Two strictly correlated electrons in a row of two model atoms

On a continuous line, the density ρ is a sum of normalized peaks, with weights 0.75 for exp(−2|x|) and 1.25 for exp(−|x − 2|). Pairs at distance d repel with w = 1/(d + 1). V is the least mean repulsion of any plan, a joint distribution of the two positions with density ρ.

Bounds on the repulsion are rounded outwards (lower ones down, upper ones up). Gaps come from the printed numbers.

Let N(x) be the mean number to the left of x. For falling, convex w, Seidl's plan is optimal (Colombo, De Pascale and Di Marino): draw t uniformly from (0, 1), and put the electrons where N(x) = t and t + 1. It keeps the count in every interval as steady as whole numbers allow. Here the electrons' territories meet at x = 1.21.

To bound its energy, cut t into K equal slices. Since w is convex, a pair's mean repulsion in a slice is at least w at its mean distance (Jensen), and at most the chord of w there, drawn across all distances that the positions' ranges allow (w at the least, if they are unbounded). For K = 5, with the chords from unrounded positions:
t | ranges of the positions | mean positions | repulsion ≥ | ≤
0 to 0.2 | −∞ to −0.47, 1.21 to 1.70 | −1.10, 1.47 | 0.280 | 0.374
0.2 to 0.4 | −0.47 to −0.08, 1.70 to 2.05 | −0.25, 1.88 | 0.319 | 0.324
0.4 to 0.6 | −0.08 to 0.20, 2.05 to 2.45 | 0.0543, 2.2386 | 0.314 | 0.318
0.6 to 0.8 | 0.20 to 0.62, 2.45 to 3.14 | 0.392, 2.758 | 0.297 | 0.306
0.8 to 1 | 0.62 to 1.21, 3.14 to ∞ | 0.91, 4.14 | 0.236 | 0.341

Averaging over the slices, with the last upper bound standing for V in gap/V:
K | V ≥ | V ≤ | gap/V | time
1 | 0.286 | 1.000 | 244% | <0.01 s
2 | 0.286 | 0.479 | 66% | <0.01 s
5 | 0.2892 | 0.3326 | 15% | 0.01 s
20 | 0.2914 | 0.2970 | 1.9% | 0.03 s
100 | 0.29191 | 0.29257 | 0.23% | 0.1 s
500 | 0.291982 | 0.292065 | 0.028% | 0.7 s

The dual certificate is the Kantorovich potential u, whose slope at x is the leftward force from the other electron when one is at x. With u(−∞) = 0, uncertified and from unrounded positions:
x | ρ | N(x) | the other | u′ | u
−2 | 0.025 | 0.018 | 1.3 | 0.055 | 0.237
−1.5 | 0.056 | 0.038 | 1.3 | 0.069 | 0.268
−1 | 0.13 | 0.082 | 1.4 | 0.085 | 0.306
−0.5 | 0.33 | 0.189 | 1.7 | 0.099 | 0.352
0 | 0.83 | 0.460 | 2.2 | 0.100 | 0.403
0.5 | 0.42 | 0.752 | 2.9 | 0.085 | 0.450
1 | 0.33 | 0.929 | 4.2 | 0.057 | 0.486
1.5 | 0.42 | 1.110 | −0.8 | −0.091 | 0.475
2 | 0.64 | 1.368 | −0.1 | −0.103 | 0.425
2.5 | 0.38 | 1.618 | 0.2 | −0.093 | 0.376
3 | 0.23 | 1.769 | 0.5 | −0.084 | 0.331
3.5 | 0.14 | 1.860 | 0.8 | −0.073 | 0.292
4 | 0.085 | 1.915 | 1.0 | −0.061 | 0.259
4.5 | 0.051 | 1.949 | 1.1 | −0.051 | 0.231
5 | 0.031 | 1.969 | 1.1 | −0.042 | 0.208
5.5 | 0.019 | 1.981 | 1.2 | −0.035 | 0.189
6 | 0.011 | 1.989 | 1.2 | −0.029 | 0.172

Moving the peaks, with their shapes fixed (K = 200):
centres | V ≥ | V ≤
0, 1 | 0.36090 | 0.36119
0, 1.5 | 0.32541 | 0.32570
0, 3 | 0.23903 | 0.23926
0, 4 | 0.20300 | 0.20319